The transverse-field Ising model on a gyroelongated hexagonal pyramid, at Γ = 2

With Pauli matrices on 13 sites, H = C − Γ Σ Xᵢ and C = Σ J ZᵢZⱼ over 30 bonds:
J = 2 on 1–13, 2–13, 3–13, 4–13, 5–13, 6–13
J = 1 on 1–2, 1–6, 2–3, 3–4, 4–5, 5–6
J = −1 on the path 6–7–…–12, 1–7, 1–8, 2–8, 2–9, 3–9, 3–10, 4–10, 4–11, 5–11, 5–12, 6–12, 7–12
Bound the lowest energy E₀.

Bounds are rounded outwards (lower ones down, upper ones up), and the values g(b) are rounded down before they are summed. Errors come from the printed bounds.

C is least, −24, in 2 configurations, such as {1…12} down, which frustrates 1–2, 1–6, 2–3, 3–4, 4–5, 5–6. So −24 − 13×2 = −50 ≤ E₀ ≤ −26, the energy with every X = 1. Give each site half of its bonds' energy, of size at most ½Σ|J|. Xᵢ anticommutes with that, so E₀ ≥ −6×√(2² + 2²) − 6×√(2² + 3²) − √(2² + 6²) ≥ −44.929. That ignores frustration. Sharing out only 0.65C, and bounding the rest by C's minimum, E₀ ≥ −0.35×24 − 6×√(2² + 1.3²) − 6×√(2² + 1.95²) − √(2² + 3.9²) ≥ −43.855.

No off-diagonal element is positive, so E₀ ≥ min Hψ/ψ over configurations, for any ψ > 0 (Barta). Take ψ = r^(C/2) with r = 0.842. If flipping site i raises C by 2bᵢ, then Hψ/ψ = Σ g(bᵢ) with g(b) = −b/2 − 2×0.842ᵇ, which is at least −6.254 at b = 12, −4.506 at 8, −3.713 at 6, −3.006 at 4, −2.418 at 2, −2 at 0, −1.822 at −2, −1.98 at −4, −2.613 at −6, −3.917 at −8, −9.751 at −12. The worst configuration at each value of C:
C | configurations | down spins of the worst | Hψ/ψ
−24 | 2 | {1…12} | g(12) + 6g(4) + 6g(2) ≥ −38.798
−20 | 12 | {1…5,7…12} | g(8) + 6g(4) + 5g(2) + g(−2) ≥ −36.454
−16 | 66 | {1…11} | g(12) + 3g(4) + 6g(2) + 2g(0) + g(−4) ≥ −35.76
−12 | 332 | {1…10} | g(12) + 2g(4) + 5g(2) + 2g(0) + 3g(−2) ≥ −33.822
−8 | 1080 | {1…9,11} | g(12) + g(4) + 4g(2) + 5g(0) + 2g(−4) ≥ −32.892
−4 | 2016 | {1} | 4g(4) + 3g(2) + 2g(0) + 3g(−2) + g(−8) ≥ −32.661
0 | 1732 | {} | 6g(4) + 6g(−2) + g(−12) ≥ −38.719
4 | 1488 | {1,7,8,9} | g(6) + g(4) + 3g(2) + g(0) + 4g(−2) + 2g(−4) + g(−8) ≥ −31.138
8 | 738 | {7} | 3g(4) + 2g(2) + 4g(−2) + 3g(−4) + g(−12) ≥ −36.833
12 | 468 | {7,8} | 2g(4) + 2g(2) + 5g(−2) + 2g(−4) + g(−6) + g(−12) ≥ −36.282
16 | 186 | {7,8,9} | g(4) + 2g(2) + g(0) + 4g(−2) + 2g(−4) + 2g(−6) + g(−12) ≥ −36.067
20 | 36 | {7,8,9,10} | 2g(2) + 2g(0) + 3g(−2) + 2g(−4) + 3g(−6) + g(−12) ≥ −35.852
24 | 36 | {7…12} | 6g(0) + 6g(−6) + g(−12) ≥ −37.429
So Barta's bound is E₀ ≥ −38.798.

The eigenvector certifies −32.54290 ≤ E₀ ≤ −32.54289. It has mean X ≈ 0.64, and weight ≈ 0.20 on the 2 minima of C. Optimized Barta and Rayleigh bounds, with sizes counted after symmetry, and errors from that upper end relative to the 6.54289 that it gains below −26:
  log ψ ∝ C (1 parameter): −38.778 (95.3%) and −31.551 (15%)
  a weight per bond (4 parameters): −34.556 (31%) and −31.888 (10%)
  + ZᵢZⱼ at distance 2 (9 parameters, 0.1 s): −33.738 (18%) and −32.396 (2.2%)
  + all ZᵢZⱼ (11 parameters): −33.362 (13%) and −32.429 (1.7%)
  + any function of each bᵢ (21 parameters, 0.2 s): −32.924 (5.8%) and −32.493 (0.76%)
Minimizing ⟨H⟩ subject only to ⟨O†O⟩ ≥ 0 needs no enumeration. It gives −33.353 (12%; 36 moments) with O spanned by 1 and single Paulis, −33.353 (12%; 99 moments) with bond ZZ too and −32.653 (1.7%; 779 moments, 2 s) with all bond strings.

The two simple lower bounds at other fields, each retuned, with wC shared out among the sites and the rest bounded by C's minimum:
Γ | w | anticommutation ≥ | r | Barta ≥ | E₀ ≤
0.25 | 0.1 | −26.52 | 0.69 | −25.06 | −24.14
1 | 0.3 | −33.93 | 0.786 | −30.06 | −26.22
3 | 0.95 | −53.78 | 0.8751 | −48.96 | −42.75
10 | 1 | −135.50 | 0.9533 | −133.72 | −131.12